Finite-size gap criteria for a 4-state chain with a matrix-product ground state

On an infinite chain with the states |0⟩, |1⟩, |2⟩, |3⟩, Ω has amplitudes ⋯A(s₁)A(s₂)⋯, where
A(0) = [[1,−2], [−1,−1]]
A(1) = [[1,1], [0,1]]
A(2) = [[1,1], [1,1]]
A(3) = [[1,2], [1,0]]
In H = Σhᵢ, each h projects 2 adjacent sites on the kernel of their density matrix in Ω. Bound the bulk gap Δ.

All bounds are rounded outwards (lower ones down, upper ones up). The percentage width comes from the printed bounds.

The entries of A(s₁)A(s₂) give the 2-site states that occur in Ω:
(1,1): 3|00⟩ + |01⟩ − |02⟩ − |03⟩ + |11⟩ + 2|12⟩ + 2|13⟩ + |21⟩ + 2|22⟩ + 2|23⟩ − |30⟩ + |31⟩ + 3|32⟩ + 3|33⟩
(1,2): −|01⟩ − |02⟩ + 2|03⟩ − 3|10⟩ + 2|11⟩ + 2|12⟩ + 2|13⟩ − 3|20⟩ + 2|21⟩ + 2|22⟩ + 2|23⟩ − 4|30⟩ + 3|31⟩ + 3|32⟩ + 2|33⟩
(2,1): −|01⟩ − 2|02⟩ − 2|03⟩ − |10⟩ + |12⟩ + |13⟩ + |21⟩ + 2|22⟩ + 2|23⟩ + |30⟩ + |31⟩ + |32⟩ + |33⟩
(2,2): 3|00⟩ − 2|01⟩ − 2|02⟩ − 2|03⟩ − |10⟩ + |11⟩ + |12⟩ − 3|20⟩ + 2|21⟩ + 2|22⟩ + 2|23⟩ − 2|30⟩ + |31⟩ + |32⟩ + 2|33⟩
They span 4 of 16 dimensions. Products of length 1 span all 2×2 matrices and 2 sites have exactly 4 zero-energy states. So on any longer stretch those differ only by their end indices, and Ω is the infinite chain's only one. The range of h is the orthogonal complement, spanned by these vectors:
|22⟩ − |23⟩
|02⟩ + |12⟩ + |22⟩ − |32⟩
|11⟩ − |12⟩ − |21⟩ + |22⟩
|20⟩ + |22⟩ − |30⟩ − |32⟩
|21⟩ − |31⟩ + |32⟩ − |33⟩
|01⟩ − |12⟩ − |13⟩ + |22⟩ + |31⟩
|02⟩ − |03⟩ − |10⟩ + |12⟩ − |22⟩
|00⟩ − |02⟩ + |03⟩ − |10⟩ − |22⟩ + |30⟩
|01⟩ − |02⟩ − |10⟩ + |21⟩ − |22⟩ − |31⟩
|10⟩ + |13⟩ − |20⟩ − |21⟩ + |22⟩ − |33⟩
|02⟩ − |10⟩ − |11⟩ − |13⟩ − |21⟩ + |22⟩ + |33⟩
|10⟩ + |11⟩ + |12⟩ − |13⟩ − |21⟩ + |22⟩ + |31⟩ − |33⟩

H² is H plus anticommutators, and only those of overlapping terms can be negative. Projectors obey {h₁,h₂} ≥ −c(h₁ + h₂), where c² is the largest eigenvalue x < 1 of h₁h₂. Its distinct blocks with such an x above 0:
On the 64 states connected to |000⟩ h₁ and h₂ have ranks 48 and 48; x = 0.606
So c ≤ 0.779: H² ≥ (1 − 2c)H has coefficient −0.558 and fails.

Finite-size criteria. Let εₘ be the least nonzero level of m consecutive terms. Here ε₄ ≥ 0.1663, so for weights wⱼ the translates of (Σwⱼhⱼ)² sum to at least ε₄(Σwⱼ)²H/4, by Cauchy–Schwarz. That sum counts the products of terms n apart with weight qₙ = Σwⱼwⱼ₊ₙ. Compared with q₁H², it lacks only products of commuting terms, which are ≥ 0, and h² = h bounds its excess.
Knabe's flat weights: w = (1, 1, 1, 1), q = (4, 3, 2, 1), so 3H² + H ≥ (4²/4)·0.1663H, which is empty unless ε₄ > 1/4.
Gosset and Mozgunov's j(m + 1 − j): w = (2, 3, 3, 2), q = (26, 21, 12, 4), so 21H² + 5H ≥ (10²/4)·0.1663H, which is empty unless ε₄ > 1/5.

The transfer map E(X) = ΣA(s)XA(s)ᵀ is [[4,2,2,10], [1,1,5,4], [1,5,1,4], [3,2,2,3]] on X₁₁,X₁₂,X₂₁,X₂₂. From (x + 4)(x − 12)(x² − x − 8) = 0 its top eigenvalue is λ = 12, with left eigenvector L = [[1,1], [1,2]] and right R = [[38,21], [21,22]]. The next in modulus is −4, so the correlation length is 0.910.

One site has density matrix [[300,−238,−360,−317], [−238,232,333,311], [−360,333,510,467], [−317,311,467,446]]/1488. A single mode Σₓe^(ikx)(Oₓ − ⟨O⟩)Ω is orthogonal to Ω, so Δ is at most its energy f/S, where f and S are the Fourier sums over all x of ⟨O₀†HOₓ⟩ and of the connected Cₓ = ⟨O₀†Oₓ⟩. Cₓ and S come from unrounded values. The 9 best distinct bounds from the |s⟩⟨t|, with k the best multiple of π/2 or π/3 for each O:
O | ⟨O⟩ | C₀, C₁, C₂ | f | k | S | Δ ≤
|0⟩⟨0| | 25/124 | 0.161, 21/961, −85/23064 | 0.1358 + 0.02343 cos k | π/3 | 0.1849 | 0.798
|0⟩⟨1| | −119/744 | 0.130, 0.000851, 0.00163 | 0.08877 + 0.01018 cos k | π | 0.1328 | 0.592
|0⟩⟨2| | −15/62 | 0.284, −17/23064, 0.00390 | 0.1967 + 0.01921 cos k | π | 0.2964 | 0.599
|0⟩⟨3| | −0.213 | 0.254, −0.0212, 0.0104 | 0.163 + 0.00511 cos k | π | 0.326 | 0.485
|2⟩⟨0| | −15/62 | 275/1922, −17/23064, 0.00390 | 0.2337 + 0.01363 cos k | π | 0.1553 | 1.42
|3⟩⟨0| | −0.213 | 0.156, −0.0212, 0.0104 | 0.2047 + 0.007717 cos k | π | 0.2278 | 0.865
|3⟩⟨1| | 0.209 | 0.112, 0.00106, −0.000266 | 0.161 + 0.0185 cos k | π | 0.110 | 1.30
|3⟩⟨2| | 0.314 | 0.244, 0.00432, −0.000123 | 0.353 + 0.0490 cos k | π | 0.235 | 1.30
|3⟩⟨3| | 223/744 | 0.210, 0.0133, −0.00260 | 0.318 + 0.0429 cos k | π/2 | 0.215 | 1.48
Optimizing a plane wave of one tensor B that replaces the A's on 1, 2, 3, 4 sites (12, 48, 192, 768 parameters, 3 s) gives Δ ≤ 0.183, 0.182, 0.182, 0.182 at k = π.

The lower bounds from each length follow, but no length makes a finite-size criterion positive. A semidefinite program also finds a γ for which H² − γH splits into positive m-term pieces and positive distant products, so Δ ≥ γ.
m | largest matrix | εₘ ≥ | unknowns in the program | γ | seconds
2 | 64 | 0.2212 | 78 | 0.000485 | 0.05
3 | 256 | 0.1765 | 1830 | 0.145 | 4
4 | 1024 | 0.1663 | – | not run | 1

So 0.145 ≤ Δ ≤ 0.182, a width of 20% of the upper bound.

Multiplying A(0) by t and rebuilding h gives these brackets, from γ on 3 terms and B on 3 sites:
t | correlation length | Δ
1/3 | 0.522 | 0.187 to 0.635
1/2 | 0.562 | 0.279 to 0.460
1 | 0.910 | 0.145 to 0.182
2 | 2.26 | 0 to 0.0367
3 | 4.51 | 0 to 0.00985